Ten quantum particles joined as a tree with four leaves: bounds from springs

Ten distinguishable particles of mass 1 move in the two-dimensional continuum at zero total momentum. They are bonded along 1–2, 1–3, 1–5, 2–7, 3–4, 5–6, 7–8, 7–10, 8–9, and H = Σpᵢ²/2mᵢ + Σ_bonds v(r), with ħ = 1. Bound the ground-state energy E for v = ln r and v = r.

Bounds are rounded outwards (lower ones down, upper ones up), and the constants in their formulas in the safe direction. Percentages come from the printed numbers.

If the kinetic energy is at least Σap², with each p conjugate to its bond, then E is at least the sum of the lowest levels e(a) of ap² + v. The naive split divides each particle's 1/2m equally among its bonds. Any springs kr²/2 on the bonds give a split that wastes nothing: if their ground state has ⟨r²⟩ = D on a bond, then a = kD²/2 and p = Σₗ⟨rₗ·r⟩pₗ/⟨r²⟩ (optimized Hall–Post). In the tables D, a and e are rounded down in turn, and sums count each bond of a row. For k = 1 the normal modes' z = ω² solve (z − 2)(z² − 3z + 1)(z⁶ − 13z⁵ + 62z⁴ − 133z³ + 128z² − 49z + 5) = 0, and are 0.156, 0.382, 0.597, 1.19, 2, 2.45, 2.62, 4.03, 4.58, so Σω = ΣD ≈ 11.62.
bonds | naive a | D | a
1–2 | 1/6 + 1/4 = 5/12 | 1.23167 | 0.75850
1–3, 1–5 | 1/6 + 1/4 = 5/12 | 1.25285 | 0.78481
2–7 | 1/4 + 1/6 = 5/12 | 1.23611 | 0.76398
3–4, 5–6 | 1/4 + 1/2 = 3/4 | 1.35476 | 0.91768
7–8 | 1/6 + 1/4 = 5/12 | 1.25688 | 0.78987
7–10 | 1/6 + 1/2 = 2/3 | 1.32507 | 0.87790
8–9 | 1/4 + 1/2 = 3/4 | 1.35532 | 0.91844

For v = ln r, scaling gives e(a) ≥ 0.526508 + (ln a)/2. The best springs obey k ∝ 1/D, solved by iteration (0.1 s) and rounded.
bond | naive e | e at k = 1 | tuned k | D | a | e
1–2 | 0.0887 | 0.38830 | 1 | 1.23465 | 0.76218 | 0.39072
1–3 (×2) | 0.0887 | 0.40535 | 0.97 | 1.27604 | 0.78971 | 0.40846
2–7 | 0.0887 | 0.39190 | 0.99 | 1.24595 | 0.76843 | 0.39480
3–4 (×2) | 0.3826 | 0.48355 | 0.84 | 1.47246 | 0.91061 | 0.47968
7–8 | 0.0887 | 0.40856 | 0.96 | 1.28802 | 0.79631 | 0.41262
7–10 | 0.3237 | 0.46139 | 0.87 | 1.41525 | 0.87127 | 0.45760
8–9 | 0.3826 | 0.48396 | 0.84 | 1.47363 | 0.91206 | 0.48048
Summing over bonds gives E ≥ 1.9150 (naive), 3.91191 (k = 1) and 3.91250 (tuned k). Parabolas α + 0.655 kr²/2 that touch v lie above it, so envelope theory gives Σα + Σω ≤ −2.2089 + 11.1231 × √0.655, and E ≤ 6.7933. A Gaussian with variances sD has ⟨H⟩ ≤ 2.7808/s + 4.5 ln s + 1.8619, so E ≤ 4.1959 at s = 0.618. Write it as exp(−ρ²/4s). Any function of this hyperradius ρ sees at most −0.61796∇² + 9 ln ρ − 10.890 in 18 dimensions, the operator that reproduces those terms, so E ≤ 4.1546. On a tree, a product of two-body ground states has no cross terms, so E ≤ 9 e(1) ≤ 4.7386, as e(1) ≤ 0.526509.
Thus 3.91250 ≤ E ≤ 4.1546. Relative to ⟨T⟩ = 4.5, the three splits fall short by 50%, 5.4% and 5.4%, and the envelope misses by 59%. Tuning the springs closes under 1% of the gap left at k = 1.

For v = r, scaling gives e(a) ≥ 1.73721 a^(1/3). The best springs obey k ∝ 1/√D, solved by iteration (0.1 s) and rounded.
bond | naive e | e at k = 1 | tuned k | D | a | e
1–2 | 1.297 | 1.58430 | 1 | 1.23252 | 0.75955 | 1.58503
1–3 (×2) | 1.297 | 1.60241 | 0.99 | 1.26060 | 0.78661 | 1.60363
2–7 | 1.297 | 1.58810 | 1 | 1.23766 | 0.76590 | 1.58943
3–4 (×2) | 1.578 | 1.68816 | 0.94 | 1.39542 | 0.91518 | 1.68663
7–8 | 1.297 | 1.60584 | 0.99 | 1.26536 | 0.79256 | 1.60766
7–10 | 1.517 | 1.66341 | 0.95 | 1.35743 | 0.87524 | 1.66173
8–9 | 1.578 | 1.68863 | 0.94 | 1.39606 | 0.91602 | 1.68715
Summing over bonds gives E ≥ 12.736 (naive), 14.71142 (k = 1) and 14.71152 (tuned k). Parabolas α + 0.869 kr²/2 that touch v lie above it, so envelope theory gives Σα + Σω ≤ 5.337 + 11.445 × √0.869, and E ≤ 16.007. A Gaussian with variances sD has ⟨H⟩ ≤ 2.86105/s + 12.9121 √s, so E ≤ 14.767 at s = 0.581. Functions of its hyperradius see at most −0.635789∇² + 3.08596 ρ in 18 dimensions, so E ≤ 14.758. On a tree, a product of two-body ground states has no cross terms, so E ≤ 9 e(1) ≤ 15.635, as e(1) ≤ 1.73722.
Thus 14.71152 ≤ E ≤ 14.758. Relative to the best upper bound, the three splits fall short by 14%, 0.32% and 0.31%, and the envelope misses by 8.5%. Tuning the springs closes under 1% of the gap left at k = 1.